Quenched free energy of a disordered directed polymer on three lanes

A directed path runs along three lanes, and at each step stays, with weight x, or moves to an adjacent lane. It then gains the weight u, v or w of the lane it is in. Steps are independently of type A with (u, v, w) = (3, 1, 1), B with (u, v, w) = (1, 1, 3) or C with (u, v, w) = (1, 3, 1), equally likely, and x = 2 throughout. Bound γ = lim ⟨ln Z⟩/N = −βf per step.

Bounds are rounded outwards (lower ones down, upper ones up), and the gaps between them come from the printed numbers.

The state is the lane. From the old state (row) to the new (column), the transfer matrices are A = [6 1 0; 3 2 1; 0 1 2], B = [2 1 0; 1 2 3; 0 1 6] and C = [2 3 0; 1 6 1; 0 3 2].

By Jensen, averaging Z itself bounds γ from above: (1/3)A + (1/3)B + (1/3)C = [10 5 0; 5 10 5; 0 5 10]/3 has the characteristic polynomial 27λ³ − 270λ² + 750λ − 500 and top eigenvalue (10 + 5√2)/3 ≈ 5.6904, so γ ≤ 1.7388. Multiplying each type's matrix by some c > 0 only adds ⟨ln c⟩ to γ, but can improve this annealed bound (Morita). Annealing shifts the types' frequencies to 0.300, 0.300 and 0.400, and c = (4, 4, 3) counters that. It gives [38 17 0; 19 34 19; 0 17 38]/3, with eigenvalue (36 + 5√26)/3 ≈ 20.4984, and subtracting (1/3) ln 4 + (1/3) ln 4 + (1/3) ln 3 leaves γ ≤ 1.7300. Such weights on runs of 2 and 3 steps give 1.7262 and 1.72523. From below, ln Z is convex in the entries' logarithms, so each entry may be replaced by its geometric mean: [2.8845 1.4422 0; 1.4422 2.8845 1.4422; 0 1.4422 2.8845] has eigenvalue 4.9241, and γ ≥ 1.5941.

End the product of matrices with the column e = (1, 3, 1), which doesn't change γ. A step M after the k steps W multiplies Z by a weighted mean of the ratios of WMe's components to We's, whatever came earlier. So the mean logarithms of the least and greatest ratio bound γ.
k = 0: Ae = (9, 10, 5): 10/3 to 9; Be = (5, 10, 9): 10/3 to 9; Ce = (11, 20, 11): 20/3 to 11. So (2/3) ln(10/3) + (1/3) ln(20/3) ≤ γ ≤ (2/3) ln 9 + (1/3) ln 11, or 1.435 ≤ γ ≤ 2.265.
k = 1: AAe = (64, 52, 20): 4 to 64/9; ABe = (40, 44, 28): 22/5 to 28/5; ACe = (86, 84, 42): 42/5 to 86/9; BAe = (28, 44, 40): 22/5 to 28/5; BBe = (20, 52, 64): 4 to 64/9; BCe = (42, 84, 86): 42/5 to 86/9; CAe = (48, 74, 40): 40/11 to 48/11; CBe = (40, 74, 48): 40/11 to 48/11; CCe = (82, 142, 82): 71/10 to 82/11. So 1.614 ≤ γ ≤ 1.871.
k = 2: AAAe = (436, 316, 92): 23/5 to 109/16; AABe = (284, 236, 100): 71/16 to 5; AACe = (600, 468, 168): 42/5 to 75/8; ABAe = (212, 212, 124): 31/7 to 53/10; ABBe = (172, 228, 180): 43/10 to 45/7; ABCe = (336, 380, 256): 42/5 to 64/7; ACAe = (362, 332, 154): 11/3 to 181/43; ACBe = (314, 316, 170): 157/43 to 85/21; ACCe = (634, 612, 306): 51/7 to 317/43; BAAe = (180, 228, 172): 43/10 to 45/7; BABe = (124, 212, 212): 31/7 to 53/10; BACe = (256, 380, 336): 42/5 to 64/7; BBAe = (100, 236, 284): 71/16 to 5; BBBe = (92, 316, 436): 23/5 to 109/16; BBCe = (168, 468, 600): 42/5 to 75/8; BCAe = (170, 316, 314): 157/43 to 85/21; BCBe = (154, 332, 362): 11/3 to 181/43; BCCe = (306, 612, 634): 51/7 to 317/43; CAAe = (284, 396, 196): 49/10 to 71/12; CABe = (212, 332, 188): 53/12 to 47/10; CACe = (424, 632, 336): 42/5 to 53/6; CBAe = (188, 332, 212): 53/12 to 47/10; CBBe = (196, 396, 284): 49/10 to 71/12; CBCe = (336, 632, 424): 42/5 to 53/6; CCAe = (318, 532, 302): 151/41 to 159/41; CCBe = (302, 532, 318): 151/41 to 159/41; CCCe = (590, 1016, 590): 508/71 to 295/41. So 1.651 ≤ γ ≤ 1.792.

Gaps are relative to the plain annealed bound's excess over the last row's midpoint, 0.0140.
k | sequences | γ ≥ | γ ≤ | gap | time
2 | 27 | 1.651 | 1.792 | 1007% | <0.01 s
3 | 81 | 1.684 | 1.761 | 550% | <0.01 s
4 | 243 | 1.703 | 1.745 | 300% | <0.01 s
5 | 729 | 1.713 | 1.736 | 164% | <0.01 s
6 | 2,187 | 1.718 | 1.731 | 93% | 0.01 s
7 | 6,561 | 1.7214 | 1.7281 | 48% | 0.04 s
8 | 19,683 | 1.7229 | 1.7266 | 26% | 0.1 s
10 | 177,147 | 1.7242 | 1.7254 | 8.6% | 1 s

The periodic chain ABC = [34 96 14; 24 108 32; 6 72 34] grows at 1.6720 per step, below γ. Long pure stretches, with eigenvalues 6.6728, 6.6728 and 4 + √10, give 1.9216, above γ.